Testing a trial state with one node for an octic potential on the line

(a) A particle on the line has H = −d²/dx² + V with V = 9x⁸ + 2x⁴ − 2x² (ħ²/2m = 1). E₀ < E₁ < … are its levels among even states. By symmetry all formulas are written for x > 0. The state ψ = (x² − 1/4)φ with φ = e^(−3x²/2) has as many nodes as the eigenfunction of E₁, and mean energy C. Prove or refute the claim E₁ ≤ C.
(b) A particle on the line has H = −d²/dx² + V with V = 9x⁸ + 2x⁴ − 2x² (ħ²/2m = 1). E₀ < E₁ < … are its levels among odd states. Writing ψ = xf(|x|) makes f a radial function in 3 dimensions, with ∇²f = f″ + 2f′/x and weight x². Below, x stands for |x|. The state f = (x² − 1/2)φ with φ = √x·e^(−5x²/2) has as many nodes as the eigenfunction of E₁, and mean energy C. Prove or refute the claim E₁ ≤ C.

Bounds are rounded outwards (lower ones down, upper ones up), and C is rounded towards E₁. Gaps and percentages come from the rounded numbers as printed.

(a) The variational principle covers the trial state only if it is orthogonal to the exact lowest state. Here ψ′/φ = 11x/4 − 3x³. Averaging over the normalized φ², ⟨xⁿ⁺²⟩/⟨xⁿ⟩ = (n + 1)/6, so ⟨x²⟩ = 1/6, ⟨x⁴⟩ = 1/12, ⟨x⁶⟩ = 5/72, ⟨x⁸⟩ = 35/432, ⟨x¹⁰⟩ = 35/288 and ⟨x¹²⟩ = 385/1728. Then
  norm = ⟨x⁴ − x²/2 + 1/16⟩ = 1/12 − 1/12 + 1/16 = 1/16
  kinetic = ⟨9x⁶ − 33x⁴/2 + 121x²/16⟩ = 5/8 − 11/8 + 121/96 = 49/96
  potential = ⟨9x¹² − 9x¹⁰/2 + 41x⁸/16 − 3x⁶ + 9x⁴/8 − x²/8⟩ = 385/192 − 35/64 + 1435/6912 − 5/24 + 3/32 − 1/48 = 10579/6912
so C = (49/96 + 10579/6912)/(1/16) = 14107/432 > 32.65.

Let ξ = P exp(−∫W dx) have one node in x > 0. States that vanish at ξ's node form a subspace of codimension one, on which Barta's argument works on each side, so E₁ ≥ inf U with U = Hξ/ξ = V + W′ − W² + (2WP′ − P″)/P. W is chosen to cancel the pole, and primes mean d/dx. Take P = x² − 1/6 and W = 13x³/6 + 95x/36. Then
  2WP′ − P″ = 26x⁴/3 + 95x²/9 − 2 = (26x²/3 + 12)(x² − 1/6)
  V + W′ − W² = 9x⁸ − 169x⁶/36 − 1019x⁴/108 − 3193x²/1296 + 95/36
  U = 9x⁸ − 169x⁶/36 − 1019x⁴/108 + 8039x²/1296 + 527/36
  U − 527/36 = 9x⁴(x² − 2/3)² + (263/36)x²(x² − 1451/1578)² + 41x²/1578 ≥ 0
so E₁ ≥ 527/36 > 14.63.

A second Ritz value is always an upper bound. Take φ = e^(−5x²/2) and the orthogonal χ = (x² − 1/10)φ. Matrix elements are taken as (g, Hh) = ∫(g′h′ + Vgh). Averaging over the normalized φ², ⟨xⁿ⁺²⟩/⟨xⁿ⟩ = (n + 1)/10, so ⟨x²⟩ = 1/10, ⟨x⁴⟩ = 3/100, ⟨x⁶⟩ = 3/200, ⟨x⁸⟩ = 21/2000, ⟨x¹⁰⟩ = 189/20000 and ⟨x¹²⟩ = 2079/200000. Then
  (φ, Hφ) = ⟨9x⁸ + 2x⁴ + 23x²⟩ = 189/2000 + 3/50 + 23/10 = 4909/2000
  (φ, Hχ) = ⟨9x¹⁰ − 9x⁸/10 + 2x⁶ + 114x⁴/5 − 123x²/10⟩ = 1701/20000 − 189/20000 + 3/100 + 171/250 − 123/100 = −1101/2500
  (χ, Hχ) = ⟨9x¹² − 9x¹⁰/5 + 209x⁸/100 + 113x⁶/5 − 1229x⁴/50 + 623x²/100⟩ = 18711/200000 − 1701/100000 + 4389/200000 + 339/1000 − 3687/5000 + 623/1000 = 32309/100000
  ‖χ‖² = ⟨x⁴ − x²/5 + 1/100⟩ = 3/100 − 1/50 + 1/100 = 1/50
The Ritz values solve (E − 4909/2000)(E − 32309/2000) = 1212201/125000, so E₀ ≤ 18609/2000 − √((137/20)² + 1212201/125000) < 1.78 and E₁ ≤ 18609/2000 + √((137/20)² + 1212201/125000) < 16.83. That is less than C, so the claim is true here.

So 14.63 ≤ E₁ ≤ 16.83, a gap of 16% of the spacing E₁ − E₀ (14.0). Numerically (uncertified) E₁ ≈ 15.697. On the same scale the lower bound misses it by 7.6%, and the upper by 8.1%.

(b) Here f′/φ = −5x³ + 5x − 1/(4x). Averaging over the normalized φ², ⟨xⁿ⁺²⟩/⟨xⁿ⟩ = (n + 4)/10, so ⟨1/x²⟩ = 5, ⟨x²⟩ = 2/5, ⟨x⁴⟩ = 6/25, ⟨x⁶⟩ = 24/125, ⟨x⁸⟩ = 24/125, ⟨x¹⁰⟩ = 144/625 and ⟨x¹²⟩ = 1008/3125. Then
  norm = ⟨x⁴ − x² + 1/4⟩ = 6/25 − 2/5 + 1/4 = 9/100
  kinetic = ⟨25x⁶ − 50x⁴ + 55x²/2 − 5/2 + 1/(16x²)⟩ = 24/5 − 12 + 11 − 5/2 + 5/16 = 129/80
  potential = ⟨9x¹² − 9x¹⁰ + 17x⁸/4 − 4x⁶ + 5x⁴/2 − x²/2⟩ = 9072/3125 − 1296/625 + 102/125 − 96/125 + 3/5 − 1/5 = 3992/3125
so C = (129/80 + 3992/3125)/(9/100) = 144497/4500 > 32.1.

States that vanish at ξ's node form a subspace of codimension one, on which Barta's argument works on each side, so E₁ ≥ inf U with U = Hξ/ξ = V + div W − W² + (2WP′ − ∇²P)/P and div W = W′ + 2W/x. Take P = x² − 3/8 and W = 5x³/2 + 49x/16. Then
  2WP′ − ∇²P = 10x⁴ + 49x²/4 − 6 = (10x² + 16)(x² − 3/8)
  V + div W − W² = 9x⁸ − 25x⁶/4 − 213x⁴/16 + 287x²/256 + 147/16
  U = 9x⁸ − 25x⁶/4 − 213x⁴/16 + 2847x²/256 + 403/16
  U − 403/16 = 9x⁸ − 25x⁶/4 − 213x⁴/16 + 2847x²/256 = 9x⁴(x² − 1)² + (47/4)x²(x² − 357/376)² + 795x²/1504 ≥ 0
so E₁ ≥ 403/16 > 25.1.

Take φ = e^(−3x²) and the orthogonal χ = (x² − 1/4)φ. Averaging over the normalized φ², ⟨xⁿ⁺²⟩/⟨xⁿ⟩ = (n + 3)/12, so ⟨x²⟩ = 1/4, ⟨x⁴⟩ = 5/48, ⟨x⁶⟩ = 35/576, ⟨x⁸⟩ = 35/768, ⟨x¹⁰⟩ = 385/9216 and ⟨x¹²⟩ = 5005/110592. Then
  (φ, Hφ) = ⟨9x⁸ + 2x⁴ + 34x²⟩ = 105/256 + 5/24 + 17/2 = 7003/768
  (φ, Hχ) = ⟨9x¹⁰ − 9x⁸/4 + 2x⁶ + 67x⁴/2 − 41x²/2⟩ = 385/1024 − 105/1024 + 35/288 + 335/96 − 41/8 = −1429/1152
  (χ, Hχ) = ⟨9x¹² − 9x¹⁰/2 + 41x⁸/16 + 33x⁶ − 327x⁴/8 + 97x²/8⟩ = 5005/12288 − 385/2048 + 1435/12288 + 385/192 − 545/128 + 97/32 = 2283/2048
  ‖χ‖² = ⟨x⁴ − x²/2 + 1/16⟩ = 5/48 − 1/8 + 1/16 = 1/24
The Ritz values solve (E − 7003/768)(E − 6849/256) = 2042041/55296, so E₀ ≤ 13775/768 − √((1693/192)² + 2042041/55296) < 7.3 and E₁ ≤ 13775/768 + √((1693/192)² + 2042041/55296) < 28.7. That is less than C, so the claim is true here.

So 25.1 ≤ E₁ ≤ 28.7, a gap of 18% of the spacing E₁ − E₀ (19.8). Numerically (uncertified) E₁ ≈ 26.82. On the same scale the lower bound misses it by 8.7%, and the upper by 9.5%.